Bottom of the lowest band, from local energies, in an oblique lattice with plane group p1

A particle in the infinite continuum has H = −∇² + V, where

V = 1.5 C₁ + 0.8 C₂ + C₃
C₁ = cos x
C₂ = sin y
C₃ = cos(x + y)

The coordinates are the phases bᵢ·r of the cell's reciprocal basis, so ∇² = ∂x² + 0.5∂x∂y + 1.25∂y², with energies in units of ħ²b₁²/2m. Reciprocal vectors G = (h, j) have integer entries, and |G|² = h² + 0.5hj + 1.25j². Bound the least energy E₀, which is measured from V's mean.

Bounds are rounded outwards (lower ones down, upper ones up). Percentages come from the printed numbers.

Term by term V ≥ −(1.5×1 + 0.8×1 + 1×1) = −3.3, and subdividing the cell proves V ≥ v = −2.89. To improve on E₀ ≥ −2.89, write H = (∇ + ∇S)†·(∇ + ∇S) + ε, with S real and periodic. Here ε = V + ∇²S − |∇S|² is the local energy of exp(−S). The first term is nonnegative and annihilates exp(−S), so min ε ≤ E₀ ≤ max ε (Barta).

Build S from C₁, C₂ and C₃. Each symmetrized wave C below has −∇²C = tC, so its coefficient in ∇Cᵢ·∇Cⱼ is that in CᵢCⱼ times (tᵢ + tⱼ − t)/2.

wave | t | size at most
C₁ | 1 | 1
C₂ | 1.25 | 1
C₃ | 2.75 | 1
C₄ = sin x | 1 | 1
C₅ = cos y | 1.25 | 1
C₆ = sin(x − y) | 1.75 | 1
C₇ = sin(x + y) | 2.75 | 1
C₈ = cos 2x | 4 | 1
C₉ = cos 2y | 5 | 1
C₁₀ = cos(2x + y) | 6.25 | 1
C₁₁ = sin(x + 2y) | 7 | 1
C₁₂ = cos(2x + 2y) | 11 | 1

C₁² = 1/2 + (1/2) C₈, so |∇C₁|² = 1/2 − (1/2) C₈
C₁C₂ = −(1/2) C₆ + (1/2) C₇, so ∇C₁·∇C₂ = −(1/8) C₆ − (1/8) C₇
C₁C₃ = (1/2) C₅ + (1/2) C₁₀, so ∇C₁·∇C₃ = (5/8) C₅ − (5/8) C₁₀
C₂² = 1/2 − (1/2) C₉, so |∇C₂|² = 5/8 + (5/8) C₉
C₂C₃ = −(1/2) C₄ + (1/2) C₁₁, so ∇C₂·∇C₃ = −(3/4) C₄ − (3/4) C₁₁
C₃² = 1/2 + (1/2) C₁₂, so |∇C₃|² = 11/8 − (11/8) C₁₂

For S = s₁C₁ + s₂C₂ + s₃C₃, ε has mean −0.5 s₁² − 0.625 s₂² − 1.375 s₃², and its terms include C₁ times 1.5 − s₁, C₂ times 0.8 − 1.25 s₂ and C₃ times 1 − 2.75 s₃.

The coefficients 1.5, 0.64 and 4/11 would make ∇²S cancel V. Tuned for a term-by-term estimate, S = 0.032 C₁ + 0.058 C₂ + 0.36 C₃ gives
ε = −0.1808145 + 1.468 C₁ + 0.7275 C₂ + 0.01 C₃ + 0.03132 C₄ − 0.0144 C₅ + 0.000464 C₆ + 0.000464 C₇ + 0.000512 C₈ − 0.0021025 C₉ + 0.0144 C₁₀ + 0.03132 C₁₁ + 0.1782 C₁₂.
The waves add up to at most 2.479 in size, so E₀ ≥ −2.66.

Tuned for the true minimum, S = 0.55 C₁ + 0.26 C₂ + 0.25 C₃ gives
ε = −0.2794375 + 0.95 C₁ + 0.475 C₂ + 0.3125 C₃ + 0.0975 C₄ − 0.171875 C₅ + 0.03575 C₆ + 0.03575 C₇ + 0.15125 C₈ − 0.04225 C₉ + 0.171875 C₁₀ + 0.0975 C₁₁ + 0.0859375 C₁₂.
At (π, 3π/2), ε ≈ −1.60, and subdivision proves −1.62 ≤ ε ≤ 1.6 everywhere.

Since min ε is concave in S, it can be maximized numerically, and then proved by subdivision. The listed waves join S in order of their terms' sizes in the last ε above. The shortfall is measured from the upper end of −1.1395 ≤ E₀ ≤ −1.1394, which Ritz's method and a Schur complement give in 423 fully symmetric functions (the ground state is positive, so it has that symmetry).

waves in S | rounded coefficients of C₁, C₂, C₃ | E₀ ≥ | relative shortfall | time
C₁, C₂ and C₃ | 0.55, 0.26, 0.25 | −1.619 | 42% | 17 ms
+ C₅, C₁₀ | 0.68, 0.33, 0.21 | −1.508 | 32% | 43 ms
+ C₄, C₈, C₁₁ | 0.86, 0.46, 0.19 | −1.295 | 14% | 40 ms
+ C₆, C₇, C₉, C₁₂ | 0.82, 0.38, 0.25 | −1.267 | 11% | 68 ms
+ 12 more from the previous row's ε | 0.89, 0.38, 0.29 | −1.222 | 7.2% | 0.2 s
+ 24 more from the previous row's ε | 0.92, 0.40, 0.32 | −1.179 | 3.5% | 0.6 s

Add one wave to C₁, C₂ and C₃ and optimize again, for six of the nine others. C₄ with a rounded coefficient of 0.12 gives E₀ ≥ −1.565 (removing 11% of the shortfall), C₅ with −0.17 gives −1.508 (23%), C₈ with 0.060 gives −1.568 (11%), C₁₀ with 0.047 gives −1.524 (20%), C₁₁ with 0.026 gives −1.572 (9.8%) and C₁₂ with 0.0085 gives −1.593 (5.4%).

Second-order perturbation theory gives −1.5²×(1/2)/1 − 0.8²×(1/2)/1.25 − 1²×(1/2)/2.75 ≈ −1.563, which is provably too low, by about 37% of |E₀|.